Delsarte–Yudin bounds for 129 particles on the sphere S⁴ with the Riesz repulsion 1/r⁴

N = 129 classical particles lie on the unit sphere in ℝ⁵, and r is the chord between two. The energy E sums 1/r⁴ over all 8256 pairs, and E₀ is its minimum.

Bounds are rounded outwards (lower ones down, upper ones up). Gaps come from the printed bounds, and shares of the gap are rounded so that they add up.

With t = x·y = 1 − r²/2, a pair has f(t) = 1/(2 − 2t)². The zonal polynomials of S⁴ are P₁ = t, P₂ = (5t² − 1)/4, P₃ = (7t³ − 3t)/4, P₄ = (21t⁴ − 14t² + 1)/8, P₅ = (33t⁵ − 30t³ + 5t)/8, P₆ = (429t⁶ − 495t⁴ + 135t² − 5)/64, P₇ = (715t⁷ − 1001t⁵ + 385t³ − 35t)/64, … By the addition theorem, each structure factor S_k = 1 + (2/129) Σ_pairs P_k(t) is a sum of squares. For h = Σ c_k P_k,
E = 8320.5 c₀ − 64.5 h(1) + Σ_pairs (f − h) + 64.5 Σ_(k≥1) c_k S_k,
so E₀ ≥ 8320.5 c₀ − 64.5 h(1) if h ≤ f and c₁, c₂, … ≥ 0.

Where should h touch f? The uniform moments are ⟨t^j⟩ = 0, 1/5, 0, 3/35, 0, 1/21, 0, 1/33, 0, … If S₁ to S_m vanished, a particle's 128 partners would have Σ t^j = 129⟨t^j⟩ − 1 = −1, 124/5, −1, 352/35, −1, 36/7, −1, 32/11, −1, … up to j = m. Rule m, the Gauss or Radau quadrature for these sums, puts w partners at each root t of a polynomial. As f's derivatives are nonnegative, its Hermite interpolant there is an h ≤ f. Each has c_k ≥ 0, and proves E₀ ≥ 64.5 Σ w f. The last column is the rule's own 1 + Σ w P_(m+1)(t), which no real configuration can make negative. All entries are calculated from the unrounded t and w.
m | polynomial | t (w) | f(t) | lower bound | S_(m+1)
1 | 128t + 1 | −0.008 (128) | 0.2461 | 2032 | −31
2 | (t + 1)(635t − 119) | −1 (21.04), 0.187 (106.96) | 0.06250, 0.3786 | 2696 | −34
3 | 615t² + 20t − 119 | −0.456 (62.77), 0.424 (65.23) | 0.1179, 0.7533 | 3646 | −14
4 | (t + 1)(833t² − 198t − 119) | −1 (6.17), −0.277 (72.67), 0.515 (49.16) | 0.06250, 0.1532, 1.063 | 4114 | −14
5 | 763t³ + 70t² − 307t − 10 | −0.666 (28.33), −0.032 (66.66), 0.607 (33.01) | 0.09005, 0.2345, 1.618 | 4617 | −6.8
6 | (t + 1)(2079t³ − 413t² − 693t + 59) | −1 (2.34), −0.531 (39.07), 0.083 (60.14), 0.646 (26.44) | 0.06250, 0.1067, 0.2971, 2.000 | 4841 | −6.2
7 | 1659t⁴ + 420t³ − 966t² − 140t + 59 | −0.785 (12.93), −0.341 (44.08), 0.196 (49.61), 0.677 (21.38) | 0.07850, 0.1389, 0.3869, 2.393 | 4997.5 | −2.0
8 | (t + 1)(1947t⁴ + 132t³ − 1062t² − 44t + 59) | −1 (0.83), −0.708 (17.73), −0.273 (43.59), 0.229 (45.65), 0.684 (20.19) | 0.06250, 0.08571, 0.1543, 0.4210, 2.497 | 5027.8 | 1.3
At m = 9, 792t⁵ + 1155t⁴ − 300t³ − 630t² − 20t + 35 has a root outside (−1, 1). Rule 8 has S₁₀ = 7.5, S₁₁ = −1.2, S₁₂ = −2.1, S₁₃ = 0.77, S₁₄ = 2.2.

For an explicit h of degree 7, round the nodes to −0.8, −0.8, −0.35, −0.35, 0.2, 0.2, 0.7, 0.7 (doubled where h is tangent). Calculated unrounded and shown to 5 decimals, f's divided differences are
order 0: 0.07716, 0.07716, 0.13717, 0.13717, 0.39063, 0.39063, 2.77778, 2.77778
order 1: 0.08573, 0.13336, 0.20322, 0.46082, 0.97656, 4.77431, 18.51852
order 2: 0.10584, 0.15524, 0.46836, 0.93771, 7.59549, 27.48843
order 3: 0.10976, 0.31312, 0.85337, 6.34074, 39.78588
order 4: 0.20336, 0.54025, 5.22606, 31.85252
order 5: 0.33689, 3.12388, 25.35853
order 6: 1.85799, 14.8231
order 7: 8.64341
h = 0.07716 + 0.08573(t + 0.8) + 0.10584(t + 0.8)² + 0.10976(t + 0.8)²(t + 0.35) + 0.20336(t + 0.8)²(t + 0.35)² + 0.33689(t + 0.8)²(t + 0.35)²(t − 0.2) + 1.85799(t + 0.8)²(t + 0.35)²(t − 0.2)² + 8.64341(t + 0.8)²(t + 0.35)²(t − 0.2)²(t − 0.7)
= 0.23559 + 0.55137t + 1.18001t² + 0.22993t³ − 3.43899t⁴ + 1.03636t⁵ + 12.23008t⁶ + 8.64341t⁷
= 0.75921 + 2.20627 P₁ + 3.55718 P₂ + 4.29636 P₃ + 4.06577 P₄ + 3.18476 P₅ + 1.82453 P₆ + 0.77368 P₇.
Here f − h = (t + 0.8)²(t + 0.35)²(t − 0.2)²(t − 0.7)² f⁽⁸⁾(ξ)/40320 ≥ 0, h(1) = 20.66776 and E₀ ≥ 4983.

Rule 8 violates S₁₁ ≥ 0. Linear programs go further, with h ≤ f proved in interval arithmetic.
degree | k > 8 held at S_k ≈ 0 | nearest shells t (w) with w ≥ 0.01, uncertified | lower bound | next S_k ≤ −0.002 (k ≤ 26) | seconds
11 | 11 | −0.266 (43.17), 0.232 (45.31), 0.684 (20.13) | 5029.1 | S₁₂ = −3.2 | 0.08
12 | 11, 12 | −0.168 (30.71), 0.249 (42.07), 0.686 (19.77) | 5035.6 | S₁₃ = −1.8 | 0.09
13 | 11, 12, 13 | −0.07 (23.51), 0.264 (38.41), 0.687 (19.51) | 5039.6 | S₁₄ = −0.87 | 0.07
14 | 11, 12, 13, 14 | −0.023 (21.89), 0.272 (36.27), 0.688 (19.4) | 5040.9 | S₁₇ = −0.065 | 0.08
26 | 11, 12, 13, 14, 21 | −0.018 (21.49), 0.273 (36.1), 0.688 (19.4) | 5041.0 | – | 0.1

The best of 1000 numerical descents has, numerically, 129 inequivalent sites, with t from −0.981 to 0.767. Its verified energy gives 5041.0 ≤ E₀ ≤ 5094.7. Relative to the upper bound, the gap is 60% at degree 1, 47% at 2, 28% at 3, 19% at 4, 9.4% at 5, 5.0% at 6, 1.9% at 7, 1.3% at 8, 1.3% at 11, 1.2% at 12, 1.1% at 13, 1.1% at 14 and 1.1% at 26.

Of the remaining gap of 53.7, Σ (f − h) supplies 55.9% (all shares are uncertified, and from unrounded values). Here the trial's pairs are assigned to the relaxed optimum's nearest shell in t:
r | partners, relaxed | partners, trial | share of gap
0.790 | 19.4 | 19.97 | 47.3%
1.206 | 36.1 | 35.01 | 7.7%
1.427 | 21.5 | 22.51 | 0.4%
1.624 | 22.4 | 16.43 | under 0.1%
1.661 | 12.1 | 18.29 | 0.1%
1.838 | 12.3 | 9.66 | 0.1%
1.917 | 3.84 | 5.86 | 0.2%
1.999 | 0.38 | 0.26 | 0.1%
The S_k supply 44.1%, with 9.6% from those that the next table leaves out. Forbidding P_k at degree 26 adds the last column to the relative gap. A 0 means zero within the solvers' tolerance.
k | c_k | relaxed S_k | trial S_k | share of gap | loss
1 | 2.23 | 0 | 3.3×10⁻⁵ | under 0.1% | 81%
2 | 3.60 | 0 | 0.00036 | 0.1% | 54%
6 | 2.08 | 0 | 0.013 | 3.4% | 7.5%
7 | 0.996 | 0 | 0.050 | 6.0% | 3.1%
8 | 0.284 | 0 | 0.36 | 12.3% | 0.24%
9 | 0 | 2.6 | 3.1 | 0% | 0
10 | 0 | 4.4 | 2.4 | 0% | 0
11 | 0.0819 | 0 | 0.62 | 6.1% | 0.090%
12 | 0.119 | 0 | 0.46 | 6.6% | 0.23%

No slack term can exceed the gap, so a ground state has every r ≥ 0.34 (by interval bounds on the last f − h; the trial's least is 0.683) and S₁ ≤ 53.7/(64.5c₁) ≤ 0.38, or |Σx| ≤ 7.1.